Barta's bound for the XY model on a 13-site fragment of the kagome lattice

For 13 spins 1/2, H = Σ (−SᵢˣSⱼˣ − SᵢʸSⱼʸ) over 17 bonds: the path 6–7–…–10, 1–2, 1–4, 2–4, 3–6, 4–7, 4–8, 5–9, 5–10, 8–11, 9–11, 11–12, 11–13, 12–13. Bound the lowest energy E with total Sᶻ = 1/2, and the step from E to the lowest energy with Sᶻ = 3/2.

Bounds are rounded outwards (lower ones down, upper ones up) unless marked “about”, and the stars' minima are rounded down. Errors and the step's range come from the printed bounds.

Every exchange element is −1/2, though the graph has odd loops, so E ≥ min Hψ/ψ for any ψ > 0 on the 1716 configurations with 6 spins down. If a counts antiparallel bonds, ψ = 1 has Hψ/ψ = −0.5a. As a is at most 12 and averages 17×2×6×7/(13×12) = 119/13, −6 ≤ E ≤ −4.576.

Take ψ = tᵃ with t = 1.14. Exchanging an antiparallel bond's spins adds −½t^(the change in a) to the diagonal energy. The worst configuration at each a:
a | configurations | down spins of the worst | Hψ/ψ
12 | 175 | {1,3,5,7,8,12} | −½(7 + 3t⁻¹ + 2t⁻²) ≥ −5.586
11 | 325 | {1,5,6,7,9,12} | −½(3t + 7 + t⁻²) ≥ −5.595
10 | 262 | {3,4,5,7,8,12} | −½(4t² + t + 4 + t⁻¹) ≥ −5.608
9 | 368 | {1,3,4,8,9,11} | −½(t³ + 4t² + 2t + 2) ≥ −5.480
8 | 244 | {3,4,7,8,9,11} | −½(6t² + t + t⁻¹) ≥ −4.908
7 | 180 | {5,6,7,10,12,13} | −½(2t³ + 4t² + t) ≥ −4.651
6 | 98 | {3,6,7,8,9,11} | −½(t⁴ + t³ + 4t²) ≥ −4.185
5 | 50 | {4,5,7,8,9,10} | −½(2t⁴ + t³ + 2t²) ≥ −3.730
4 | 11 | {1,2,4,5,9,10} | −½(t⁴ + t³ + 2t²) ≥ −2.885
3 | 1 | {1,2,4,6,7,8} | −½(2t⁴ + t) ≥ −2.259
2 | 2 | {5,9…13} | −½(2t⁴) ≥ −1.689
So E ≥ −5.608. Raising t worsens the row a = 10, and lowering it a = 12. Numerically, those values of a hold 12% and 36% of the true state's weight.

For comparison, a star of d bonds with Sᶻ = m has its lowest level at −Δ/4 − ½√((d+1)²/4 + (Δ² − 1)m²) if |m| ≤ (d − 1)/2, where Δ = 0 is the zz coupling. Its polarized states, at Δd/4, lie higher. H is half the sum of the stars of 1, 2, 3 and 4 bonds around every site, with the minima −2/4, −½√(1.5² − 1×0.5²), −4/4 and −½√(2.5² − 1×0.5²), so E ≥ ½(−0.5 − 7×0.708 − 1 − 4×1.225) = −5.678.

The eigenvector certifies −5.16578 ≤ E ≤ −5.16577. Barta's and Rayleigh's bounds, each optimized, with parameters counted after symmetry and errors relative to that upper end:
  tᵃ (1 parameter): −5.594 (8.3%) and −4.999 (3.2%)
  a factor per bond and site (18 parameters, 0.1 s): −5.382 (4.2%) and −5.132 (0.65%)
  + pairs at distance 2 (27 parameters, 0.2 s): −5.246 (1.6%) and −5.1585 (0.14%)
  + all pairs (32 parameters, 0.2 s): −5.211 (0.88%) and −5.16497 (0.015%)
Rayleigh's best t is about 1.299, and at its unrounded value Barta's bound is about −6.8.

With 5 spins down, such functions give [−4.994, −4.92853]. So by them alone the step lies between −4.994 + 5.16497 = 0.17097 and −4.92853 + 5.211 = 0.28247. That sector's eigenvector certifies [−4.92928, −4.92927], and the two eigenvectors narrow the difference to [0.23649, 0.23651].